A four-state model of the dipole moment μ_z of ScO₂⁻, bounded by hand

ScO₂⁻ lies in the yz plane, with z pointing from Sc along the bisector of its two equal bonds. It has Sc–O = 1.79 Å and ∠OScO = 127°. Take the Coulomb Hamiltonian Ĥ of 8 electrons (30 more are frozen) in 8 orbitals: 1a₂² 9a₁² 3b₁² 6b₂² of Hartree–Fock (RHF) in def2-TZVP, and the lowest 4 of the 6 virtual combinations closest to the MINAO space. A is the dipole moment μ_z, Σqz over all charges q, about the centre of nuclear charge (in D).

Keep only the RHF determinant Φ and the normalized parts 1a₂² → 2a₂² of ĤΦ, 9a₁ → 10a₁ of AΦ and 1a₂ 9a₁ → 11a₁ 2a₂ of ĤΦ. In that order, rounding defines a finite model. With rows separated by semicolons, the energy above Φ's, in 0.01 Eh, is
H = [0, 6, 0, 5; 6, 95, 0, 5; 0, 0, 17, 1; 5, 5, 1, 94],
and A = −8.062 + 0.1B, with
B = [0, 0, 13, 0; 0, 53, 0, 0; 13, 0, 41, 0; 0, 0, 0, 64].
Enclose ⟨B⟩ in the lowest eigenvector ψ of H, whose eigenvalue is E₀. Bounds are rounded outwards.

The bounds on s² and 2sΔ, and the second proof's energy U, are rounded up before they are used. Widths and the percentage come from the printed numbers.

Without its first row and column, H has Gershgorin discs that start at 95 − 5 = 90, 17 − 1 = 16 and 94 − 5 − 1 = 88. By interlacing, its second eigenvalue is at least β = 16. The discs of B give −13 ≤ B ≤ 64. A trial vector with mean energy U and variance σ² is within an angle of ψ whose sine s obeys s² ≤ σ²/(σ² + (β − U)²). If B has mean b and variance Δ² in it, splitting ψ along and across it gives b − 2sΔ − s²(b + 13) ≤ ⟨B⟩ ≤ b + 2sΔ + s²(64 − b).

Φ itself has U = b = 0, σ² = 6² + 5² = 61 and Δ² = 13² = 169. So s² ≤ 61/(61 + 16²) ≈ 0.193, 2sΔ ≤ 11.5, and ⟨B⟩ lies in [−15, 24].

First-order perturbation theory gives (1, −6/95, 0/17, −5/94), and 20 times that rounds to v = (20, −1, 0, −1). Then v·v = 402, Hv = (−11, 20, −1, 1) and Bv = (0, −53, 260, −64), so U = −241/402 ≈ −0.599502, σ² = 523/402 − U² ≈ 0.94159, b = 117/402 ≈ 0.291 and Δ² = 74505/402 − b² ≈ 185.3. So s² ≤ 0.94159/(0.94159 + 16.6²) ≈ 0.00341, 2sΔ ≤ 1.59, and ⟨B⟩ lies in [−1.4, 2.1].

Correcting each entry but the first by its residual over H_ii − U gives (20, −1 − 19.4/95.6, 1/17.6, −1 − 0.4/94.6), and 5 times that rounds to v = (100, −6, 0, −5). Then v·v = 10061, Hv = (−61, 5, −5, 0) and Bv = (0, −318, 1300, −320), so U = −6130/10061 ≈ −0.60928337, σ² = 3771/10061 − U² ≈ 0.0035874, b = 3508/10061 ≈ 0.349 and Δ² = 1893524/10061 − b² ≈ 188.1. So s² ≤ 0.0035874/(0.0035874 + 16.609²) ≈ 1.31×10⁻⁵, 2sΔ ≤ 0.0993, and ⟨B⟩ lies in [0.24, 0.45].

A second proof needs no gap. If H + λB − L is positive, its mean in ψ gives λ⟨B⟩ ≥ L − E₀ ≥ L − U, with U = −0.60928 from the last v. Each L is just under the lowest eigenvalue of H + λB, found numerically, at the best of 12 round λ of each sign. For λ = 0.005 and L = −0.60758 that matrix is [0.60758, 6, 0.065, 5; 6, 95.87258, 0, 5; 0.065, 0, 17.81258, 1; 5, 5, 1, 94.92758]. Eliminating from the last row up, exactly but shown rounded, leaves [0.344221, 5.736641, 0.012328; 5.736641, 95.609221, −0.052672; 0.012328, −0.052672, 17.802046], then [0.344213, 5.736678; 5.736678, 95.609066], and finally 0.344213 − 5.736678²/95.609066 ≈ 4×10⁻⁶. All pivots are positive, so ⟨B⟩ ≥ (−0.60758 + 0.60928)/0.005 = 0.34.

For λ = −0.005 and L = −0.6118 that matrix is [0.6118, 6, −0.065, 5; 6, 95.3468, 0, 5; −0.065, 0, 17.4068, 1; 5, 5, 1, 94.2918]. Eliminating from the last row up, exactly but shown rounded, leaves [0.346666, 5.734866, −0.118027; 5.734866, 95.081666, −0.053027; −0.118027, −0.053027, 17.396195], then [0.345865, 5.734506; 5.734506, 95.081504], and finally 0.345865 − 5.734506²/95.081504 ≈ 8×10⁻⁶. All pivots are positive, so ⟨B⟩ ≤ (−0.6118 + 0.60928)/(−0.005) = 0.504.

The second proof's interval is 1.3 times narrower than the first proof's best. Together they put ⟨B⟩ in [0.34, 0.45], and this model's ⟨A⟩ in [−8.028, −8.017] D. Diagonalization (uncertified) gives E₀ = −0.60943, a second eigenvalue of 17.0 against β = 16, and ⟨B⟩ = 0.421, of whose size the width is 26%. With all ¹A₁ states of these orbitals, ⟨A⟩ would be −7.81; the bounds cover neither the truncation nor the rounding.